Lowest level of a quantum-well structure with 250 meV barriers

In this cross-section the outer rectangles reach to infinity. The inner columns are 6 and 6 nm wide, and the inner rows, from the top, 4 and 3 nm high.

  1    2   [3]   4
  5   [6]  [7]  [8]
  9  [10] [11]  12
 13  [14]  15   16

Brackets mark the well material, with V = 0 and effective mass m = 0.045. Elsewhere V = 250 meV and m = 0.08. Bound the lowest level E of −∇·c∇ + V in the plane, where c = (38.1/m) meV·nm², and its binding energy below the continuum of the quantum wells. Where is the coarse lower bound's slack?

Bounds, including those on the binding energy, are rounded outwards (lower ones down, upper ones up). Gaps and binding energies come from the printed bounds.

In meV and nm, c = 846.7 in the well and 476.3 outside. Motion along any one column or row costs at least that line's one-dimensional lowest level ε.

line | well widths | ε ≥
column 1, 5, 9, 13 | no well | 250
column 2, 6, 10, 14 | unbounded | 0
column 3, 7, 11, 15 | unbounded | 0
column 4, 8, 12, 16 | 4 nm | 107.4
row 1, 2, 3, 4 | 6 nm | 71.3
row 5, 6, 7, 8 | unbounded | 0
row 9, 10, 11, 12 | 12 nm | 29.3
row 13, 14, 15, 16 | 6 nm | 71.3

The outermost lines put the continuum's edge between 71.323 and 71.324. With ε as the potential along the other axis, and the smaller c throughout, the adiabatic bound is E ≥ 19.3 by columns and 38.0 by rows. Hard walls around a 12×7 nm rectangle give E ≤ 846.7×193π²/7056 ≤ 228.6, too high to show binding.

Hersch's method gives each shared border its own number p, and adds p∫ψ² over that border to the energy on one side and −p∫ψ² on the other, which changes nothing in total. Each rectangle then separates into intervals with these Robin coefficients at their ends (c∂ψ/∂n + pψ = 0), and E is at least the lowest rectangle's level. The table gives each interval's two coefficients and its ground state, with rounded constants and coordinates measured within the rectangle, and adds up the exact levels, each rounded down.

rectangle | x ends: ground state | y ends: ground state | level ≥
1 | (open, −120): exp(0.252x) | (−280, open): exp(−0.588y) | 250 − 30.3 − 164.7 = 55.0
2 | (120, −230): cosh(0.484x + 0.58) | (−190, open): exp(−0.399y) | 250 − 111.5 − 75.9 = 62.6
3 | (230, 260): cos(0.272x − 0.79) | (−80, open): exp(−0.0945y) | 62.5 − 7.6 = 54.9
4 | (−260, open): exp(−0.546x) | (−150, open): exp(−0.315y) | 250 − 142.0 − 47.3 = 60.7
5 | (open, −330): exp(0.693x) | (−10, 280): sin(0.267(4−y) + 0.43) | 250 − 228.7 + 33.8 = 55.1
6 | (330, −40): sin(0.150x + 0.37) | (0, 190): cos(0.207y) | 18.9 + 36.1 = 55.0
7 | (40, 140): cos(0.172x − 0.27) | (50, 80): cos(0.190y − 0.30) | 25.0 + 30.6 = 55.6
8 | (−140, open): exp(−0.165x) | (230, 150): cos(0.310y − 0.72) | −23.2 + 81.2 = 58.0
9 | (open, −310): exp(0.651x) | (30, 10): cos(0.164y − 0.37) | 250 − 201.8 + 12.8 = 61.0
10 | (310, 10): sin(0.192x + 0.48) | (80, 0): cos(0.170(3−y)) | 31.1 + 24.3 = 55.4
11 | (−10, 200): sin(0.153(6−x) + 0.58) | (220, −50): cos(0.207y − 0.90) | 19.8 + 36.2 = 56.0
12 | (−200, open): exp(−0.420x) | (280, −230): sinh(0.477y + 1.1) | 250 − 84.0 − 108.5 = 57.5
13 | (open, −300): exp(0.630x) | (open, −30): exp(0.0630y) | 250 − 189.0 − 1.9 = 59.1
14 | (300, 210): cos(0.274x − 0.91) | (open, −80): exp(0.0945y) | 63.7 − 7.6 = 56.1
15 | (−210, 110): cosh(0.442(6−x) + 0.58) | (open, −220): exp(0.462y) | 250 − 93.2 − 101.7 = 55.1
16 | (−110, open): exp(−0.231x) | (open, −280): exp(0.588y) | 250 − 25.5 − 164.7 = 59.8

Hence E ≥ 54.9, set by rectangle 3. Subdividing tightens this. Each row below uses the optimal p on its grid for the lower bound, and Rayleigh–Ritz with piecewise biquadratic functions for the upper one. Those end in exponential tails.

parts per inner side | per open side | numbers p | lower | upper | gap/binding | time
1 | 1 | 24 | 56.02 | 67.20 | 96% | 5 ms
2 | 2 | 112 | 58.88 | 60.26 | 12% | 10 ms
4 | 4 | 480 | 59.41 | 59.67 | 2.2% | 40 ms
8 | 8 | 1984 | 59.577 | 59.643 | 0.56% | 0.2 s
16 | 17 | 8580 | 59.623 | 59.640 | 0.15% | 1.3 s

It binds by 11.683 to 11.701 meV (the table divides by the first), where the adiabatic bound allows 33.4 and the certificate 16.5.

With undivided rectangles, the best p makes all 16 levels equal, and their Lagrange multipliers act as probabilities. On the best trial state the 16 inequalities have a total slack of 59.640 − 56.02 ≈ 3.6. The shares, uncertified, are:

rectangle | multiplier | trial probability | slack
7 | 18.7% | 20.2% | 4.2%
3 | 20.9% | 19.4% | 5.9%
14 | 14.9% | 13.2% | 7.0%
6 | 11.9% | 12.6% | 4.9%
10 | 10.2% | 11.0% | 2.8%
11 | 9.9% | 10.1% | 5.1%
8 | 5.2% | 4.1% | 4.4%
2 | 2.1% | 2.6% | 24.1%
15 | 2.0% | 2.4% | 24.2%
4 | 1.7% | 1.8% | 11.7%
12 | 0.8% | 0.9% | 4.4%
13 | 0.9% | 0.8% | 0.1%
1 | <0.1% | <0.1% | 0.5%
the other three together | 0.8% | 0.9% | 0.7%